Pair binding on a seven-site cluster with 20 bonds in the repulsive Hubbard model, over a range of U

The seven sites have one orbital each, and the 20 bonds are 1–2–…–7, 1–3, 1–4, 1–6, 1–7, 2–4, 2–5, 2–6, 2–7, 3–5, 3–6, 3–7, 4–6, 4–7 and 5–7. The Hamiltonian is H = −t Σ hᵢⱼ + U Σ nᵢ↑nᵢ↓, where hᵢⱼ = Σσ (c†ᵢσ cⱼσ + h.c.) hops along a bond. Here t = 1, so energies are in units of t.

E(N) is the lowest energy of this finite model with N electrons, and Δ = E(12) + E(10) − 2E(11) is negative when a pair binds. What is its sign throughout 1 ≤ U ≤ 3?

Lower bounds are rounded down, and intervals where Δ's sign is proved are rounded inwards. Percentages come from the printed intervals.

The one-electron levels are −5.742, 0, 1 (four times) and 1.742, so 11 free electrons leave an open shell, with seven in the four orbitals at 1. Values on a grid prove nothing in between, but each E is a minimum of functions linear in U, and so is concave. It therefore lies above the chord through any two lower bounds, between their points, and below the straight line ⟨H(U)⟩ of any one trial state, whose slope is that state's number of doubly occupied sites. The lower bounds below come from verified Cholesky factorizations (the numbers of multiplets are 441 for N = 10, 147 for N = 11 and 49 for N = 12; 0.6 s in all), and the lines from the lowest state at each point, rounded upwards.

U | E(10) ≥ | line above E(10) | E(11) ≥ | line above E(11) | E(12) ≥ | line above E(12)
1 | −2.1883 | −5.4094 + 3.2213U | −0.2052 | −4.4236 + 4.2185U | 1.7729 | −3.4399 + 5.213U
1.2 | −1.5461 | −5.3874 + 3.2012U | 0.6366 | −4.4037 + 4.2004U | 2.8141 | −3.4239 + 5.1984U
1.5 | −0.5897 | −5.3535 + 3.1759U | 1.8931 | −4.3722 + 4.177U | 4.3705 | −3.3971 + 5.1785U
1.75 | 0.2020 | −5.3249 + 3.1584U | 2.9352 | −4.3451 + 4.1603U | 5.6633 | −3.3731 + 5.1638U
2 | 0.9896 | −5.2966 + 3.1432U | 3.9734 | −4.3177 + 4.1457U | 6.9525 | −3.3482 + 5.1504U
2.3 | 1.9302 | −5.2633 + 3.1277U | 5.2148 | −4.2852 + 4.1305U | 8.4954 | −3.3175 + 5.1362U
2.5 | 2.5548 | −5.2417 + 3.1187U | 6.0399 | −4.2638 + 4.1216U | 9.5218 | −3.297 + 5.1276U
3 | 4.1092 | −5.1899 + 3.0998U | 8.0958 | −4.2121 + 4.1027U | 12.0808 | −3.246 + 5.109U

The lines above the mean of E(10) and E(12) from U = 2 and 2.3 meet at U ≈ 2.15488, at a height of 4.6135. The rival chord, under E(11), is at 4.6143 there and clears both ends too, so Δ < 0 on that whole interval. Between U = 2.5 and 3, the chord under E(11) minus the line −4.26935 + 4.12315U above the mean of E(10) and E(12) goes from 0.001375 to −0.0043, which gives Δ < 0 from 2.5 up to 2.62. The points were chosen one at a time, each near the middle of a stretch that was still open, skipping any where Δ is numerically near 0 at both ends. Using every interval's chords and the lines from its two ends, they decide this much:

point added | proved | share of the range left open
1 and 3 | Δ < 0 on (1, 1.03) and (2.99, 3) | 98%
2 | Δ < 0 on (1, 1.05), (1.94, 2.09) and (2.97, 3) | 89%
2.5 | Δ < 0 on (1, 1.05), (1.94, 2.15), (2.37, 2.62) and (2.93, 3) | 71%
1.5 | Δ < 0 on (1, 1.11), (1.37, 1.65), (1.85, 2.15), (2.37, 2.62) and (2.93, 3) | 50%
1.2 | Δ < 0 on (1, 1.65), (1.85, 2.15), (2.37, 2.62) and (2.93, 3) | 37%
2.3 | Δ < 0 on (1, 1.65), (1.85, 2.62) and (2.93, 3) | 26%
1.75 | Δ < 0 on (1, 2.62) and (2.93, 3) | 16%

Repulsion alone thus binds a pair here: at U = 1.5, two copies of the cluster gain at least 0.0052 (in units of t) by holding 10 and 12 electrons instead of 11 each.